Quantum Max Cut on a hexagonal bipyramid

On 8 qubits, hᵢⱼ = (1 − SWAPᵢⱼ)/2 projects on a singlet. Bound the top eigenvalue λ of Σ hᵢⱼ over the 18 edges 1–2, 1–6, 1–7, 1–8, 2–3, 2–7, 2–8, 3–4, 3–7, 3–8, 4–5, 4–7, 4–8, 5–6, 5–7, 5–8, 6–7, 6–8.

Bounds are rounded outwards (lower ones down, upper ones up). Percentages come from the printed bounds, and the share of λ that the matching achieves is rounded down.

Any state's score bounds λ from below. A maximum cut, {1,3,5,7,8} | {2,4,6}, misses 1–7, 1–8, 3–7, 3–8, 5–7, 5–8, and scores 12/2 as a product state. Singlets on the matching 1–8, 2–3, 4–5, 6–7 leave 1/4 on the other edges, and score 4 + 14/4 = 7.5.

From above, a star of d edges has Σh ≤ (d+1)/2, so the positive parts of 2⟨h⟩ − 1 form a fractional matching. Its dual, yᵢ + yⱼ ≥ 1 with y = 1/2 on every vertex, gives λ ≤ (18 + 4)/2 = 11.

Squares of Hermitian operators are nonnegative, and expand by h² = h and {hᵢⱼ, hᵢₖ} = (hᵢⱼ + hᵢₖ − hⱼₖ)/2. Images are under the 24 symmetries generated by (2 6)(3 5), (7 8) and (1 2 3 4 5 6).
  (3 − 2(h₁₂ + h₁₇ + h₂₇))² = 9 − 6(h₁₂ + h₁₇ + h₂₇), weight 1, 12 images
The weighted sum is ≥ 0, with constant 12×9 = 108. Each coefficient of −h should reach 12:
  1–2, 1–6, 2–3, 3–4, 4–5, 5–6: 2×6 = 12
  12 edges like 1–7: 2×6 = 12
So λ ≤ 108/12 = 9.

Diagonalization certifies 8.61803 ≤ λ ≤ 8.61804. Measured from the lower end, the stars are 28% off and these squares 4.4%. At level k of a hierarchy, a semidefinite program finds the best sum of squares of degree-k polynomials in Paulis or swaps:
  Pauli level 1 (5 moments): λ ≤ 11.2501, 31% off
  swap level 1 (25 moments): λ ≤ 8.6487, 0.36% off
  Pauli level 2 (25 moments): λ ≤ 8.6200, 0.023% off
  swap level 1 plus products of two edges (60 moments, 0.2 s): λ ≤ 8.61804, <0.001% off

Uncertified ⟨h⟩ at swap level 1 (in brackets, the top eigenstate), for one edge of each symmetry class: 0.60 (0.60) on 1–2, 0.42 (0.42) on 1–7.

Total spin 4 scores 0. For each lower total spin S, the top eigenvalue, and its bound from swap level 1 with ⟨hS²⟩ = S(S+1)⟨h⟩ imposed:
  S = 3, irrep [7,1], dimension 8 − 1 = 7: 4; bound 4.001
  S = 2, irrep [6,2], dimension 28 − 8 = 20: 7; bound 7.001
  S = 1, irrep [5,3], dimension 56 − 28 = 28: 8; bound 8.058
  S = 0, irrep [4,4], dimension 70 − 56 = 14: x/2 ≈ 8.618, where x² − 30x + 220 = 0; bound 8.623
Only S = 0 has a bound reaching λ.

By the printed squares alone, the matching achieves 7.5/9 ≥ 83.3% of λ.